A quantum Hall bilayer at total filling 2/3 of graphene's N = 1 Landau level, with bare Coulomb repulsion

Spin-polarized electrons, half in each of two infinite planes, are confined to graphene's N = 1 Landau level, at total filling ν = 2/3, with no tunnelling. Lengths are in magnetic lengths ℓ, and energies in e²/ℓ. The pair potential is v(r) = 1/r, with transform v̂(k) = 2π/k. The level's form factor is F = 1 − (1/4)x, with x = k². Between the layers it is v_o = v(√(r² + d²)), for separations d = 0.6, 1 and 5. We bound ε, the least interaction energy per particle less the uniform mean field, in this projected model.

Bounds are rounded outwards: lower ones and their terms down, and upper ones (the trial states' energies) up. Gaps and percentages come from the printed numbers.

A particle has on average aₘ ≥ 0 partners of relative angular momentum m in its own layer, and bₘ ≥ 0 in the other. The guiding centres Rⱼ have three nonnegative structure factors s = ⟨|Σⱼσⱼ exp(ik·Rⱼ)|²⟩/N, averaged over angles. In s₊, σ = 1 and the mean density's peak is removed; in s₋, σ = ±1 by layer; and in sₓ, σ flips the layer. With [f] = ∫s f exp(−x/2) dx, x = k² and Laguerre's Lₘ(x),

aₘ = 2/3 − 2(−1)ᵐ + ([Lₘ]₊ + [Lₘ]₋)/2, bₘ = 2/3 + ([Lₘ]₊ − [Lₘ]₋)/2, [Lₘ]ₓ = (−1)ᵐ(2 − bₘ).

The last relation holds because swapping a pair's labels is, by the statistics, swapping its positions. Likewise aₘ = 0 for even m. With U_± = F²(v̂ ± v̂_o)/(8π), ε = ε₀ + ([U₊]₊ + [U₋]₋)/2, where ε₀ = −½∫(U₊ + U₋) exp(−x/2) dx = −0.4309, rounded down. Since s ≥ 0, any W ≤ U has [W] ≤ [U], and any Y ≥ 0 has [Y] ≥ 0. A certificate is a W whose moment the constraints bound from below. Interval arithmetic proves each inequality for all x > 0.

d = 0.6.
W₊ = 0.06735L₀ + 0.02785L₁ + 0.01325L₂ + 0.0011L₃ = 0.10955 − 0.05765x + 0.01655x²/2 − 0.0011x³/6 ≤ U₊
W₋ = 0.06575L₀ + 0.02795L₁ + 0.01245L₂ + 0.0012L₃ = 0.10735 − 0.05645x + 0.01605x²/2 − 0.0012x³/6 ≤ U₋
Y = 0.0002L₀ − 0.0001L₁ + 0.0001L₂ − 0.0001L₃ = 0.0001 + 0.0002x − 0.0002x²/2 + 0.0001x³/6 ≥ 0

x | 0.5 | 1 | 2.2 | 4 | 7 | 10.8 | 15
U₊ | 0.4478 | 0.2178 | 0.0481 | 0 | 0.0640 | 0.2505 | 0.5359
W₊ | 0.0828 | 0.0600 | 0.0208 | −0.0004 | 0.0486 | 0.2212 | 0.4879
U₋ | 0.0936 | 0.0634 | 0.0201 | 0 | 0.0423 | 0.1892 | 0.4404
W₋ | 0.0811 | 0.0587 | 0.0199 | −0.0029 | 0.0368 | 0.1818 | 0.3912
Y | 0.0002 | 0.0002 | 0.0002 | 0.0004 | 0.0023 | 0.0116 | 0.0369

So [W₊]₊ + [W₋]₋ − [Y]ₓ = 0.2004 − 0.2191ν + 0.0018b₀ + 0.0558a₁ + 0.0009b₂ + 0.0023a₃, and ε ≥ −0.4309 + 0.0271 = −0.4038.

d = 1.
W₊ = 0.091L₀ + 0.038L₁ + 0.0165L₂ + 0.002L₃ = 0.1475 − 0.077x + 0.0225x²/2 − 0.002x³/6 ≤ U₊
W₋ = 0.088L₀ + 0.038L₁ + 0.0165L₂ + 0.002L₃ = 0.1445 − 0.077x + 0.0225x²/2 − 0.002x³/6 ≤ U₋

x | 0.5 | 1 | 2.3 | 3.5 | 4 | 7 | 9.9 | 10.9
U₊ | 0.4042 | 0.1924 | 0.0363 | 0.0024 | 0 | 0.0569 | 0.1803 | 0.2336
W₊ | 0.1118 | 0.0814 | 0.0259 | 0.0015 | −0.0018 | 0.0454 | 0.1644 | 0.2131
U₋ | 0.1372 | 0.0889 | 0.0232 | 0.0018 | 0 | 0.0494 | 0.1654 | 0.2170
W₋ | 0.1088 | 0.0784 | 0.0229 | −0.0015 | −0.0048 | 0.0424 | 0.1614 | 0.2101

So [W₊]₊ + [W₋]₋ = 0.264 − 0.295ν + 0.003b₀ + 0.076a₁ + 0.004a₃, and ε ≥ −0.4309 + 0.0336 = −0.3973.

d = 5.
W₊ = 0.11075L₀ + 0.04775L₁ + 0.02025L₂ + 0.0029L₃ = 0.18165 − 0.09695x + 0.02895x²/2 − 0.0029x³/6 ≤ U₊
W₋ = W₊ ≤ U₋

x | 0.5 | 1 | 2.5 | 3.2 | 7 | 9.5 | 15
U₊ | 0.2786 | 0.1416 | 0.0222 | 0.0056 | 0.0532 | 0.1533 | 0.4882
W₊ | 0.1367 | 0.0987 | 0.0222 | 0.0038 | 0.0465 | 0.1526 | 0.3530
U₋ | 0.2628 | 0.1397 | 0.0222 | 0.0056 | 0.0532 | 0.1533 | 0.4882

So [W₊]₊ + [W₋]₋ = 0.3214 − 0.3633ν + 0.0955a₁ + 0.0058a₃, and ε ≥ −0.4309 + 0.0396 = −0.3913.

Upper bounds come from Hartree–Fock states. In a coherent one every electron is in the layers' even superposition, and in a staggered one each layer has its own shifted copy of the pattern.

State | d = 0.6 | d = 1 | d = 5
coherent uniform occupation | −0.249 | −0.232 | −0.174
coherent stripes | −0.327 (period 4.4) | −0.307 (period 4.4) | −0.231 (period 4.4)
coherent triangular Wigner crystal | −0.341 (of holes) | −0.320 (of holes) | −0.240 (of holes)
coherent triangular crystal of 2-particle bubbles | −0.324 (of holes) | −0.305 (of holes) | −0.229 (of holes)
coherent triangular crystal of 3-particle bubbles | −0.303 (of holes) | −0.285 (of holes) | −0.216 (of holes)
staggered stripes | −0.323 (period 5.4) | −0.317 (period 4.7) | −0.314 (period 4.3)
staggered triangular Wigner crystal | −0.348 | −0.347 | −0.346
staggered square Wigner crystal | −0.348 | −0.345 | −0.342
staggered square crystal of 2-particle bubbles | −0.330 | −0.319 | −0.298

Optimized lower bounds follow, first from the pair constraints up to a given m, and last with one group of them left out.

Constraints | d = 0.6 | d = 1 | d = 5 | Time
s ≥ 0 alone | −0.431 | −0.431 | −0.431 | –
m ≤ 1 | −0.422 | −0.421 | −0.419 | 0.07 s
m ≤ 3 | −0.403 | −0.397 | −0.392 | 0.09 s
m ≤ 5 | −0.403 | −0.396 | −0.392 | 0.1 s
m ≤ 7 | −0.401 | −0.396 | −0.392 | 0.2 s
m ≤ 11 | −0.401 | −0.395 | −0.390 | 0.3 s
m ≤ 15 | −0.401 | −0.395 | −0.390 | 0.4 s
m ≤ 19 | −0.401 | −0.395 | −0.390 | 0.5 s
m ≤ 19 without the statistics' zeros | −0.402 | −0.396 | −0.391 | –
m ≤ 18 without aₘ ≥ 0 | −0.427 | −0.426 | −0.425 | –
m ≤ 19 without bₘ ≥ 0 | −0.403 | −0.396 | −0.390 | –
m ≤ 19 without sₓ ≥ 0 | −0.401 | −0.395 | −0.390 | –

With gaps relative to the best trial energy:
At d = 0.6, −0.401 ≤ ε ≤ −0.348 (15%).
At d = 1, −0.395 ≤ ε ≤ −0.347 (14%).
At d = 5, −0.390 ≤ ε ≤ −0.346 (13%).

The first amplitudes at the relaxations' optima are uncertified, and 0 means under 0.0005.

m | 0 | 1 | 2 | 3 | 4 | 5 | 6 | 7
pseudopotential Vₘ in a layer | 0.706 | 0.492 | 0.376 | 0.293 | 0.252 | 0.225 | 0.205 | 0.189
d = 0.6, Vₘ across | 0.552 | 0.421 | 0.340 | 0.284 | 0.247 | 0.222 | 0.203 | 0.188
d = 0.6, aₘ | 0 | 0 | 0 | 0.88 | 0 | 3.70 | 0 | 0.76
d = 0.6, bₘ | 0 | 1.49 | 0.16 | 2.82 | 0 | 0 | 0 | 0
d = 1, Vₘ across | 0.476 | 0.380 | 0.317 | 0.272 | 0.240 | 0.217 | 0.199 | 0.185
d = 1, aₘ | 0 | 0 | 0 | 0.44 | 0 | 4.96 | 0 | 0.47
d = 1, bₘ | 0 | 1.28 | 1.32 | 1.44 | 0.10 | 0 | 0 | 0
d = 5, Vₘ across | 0.182 | 0.172 | 0.164 | 0.156 | 0.150 | 0.144 | 0.139 | 0.134
d = 5, aₘ | 0 | 0 | 0 | 0.38 | 0 | 4.96 | 0 | 0.89
d = 5, bₘ | 0 | 1.27 | 2.19 | 0 | 0 | 0.11 | 0 | 0.32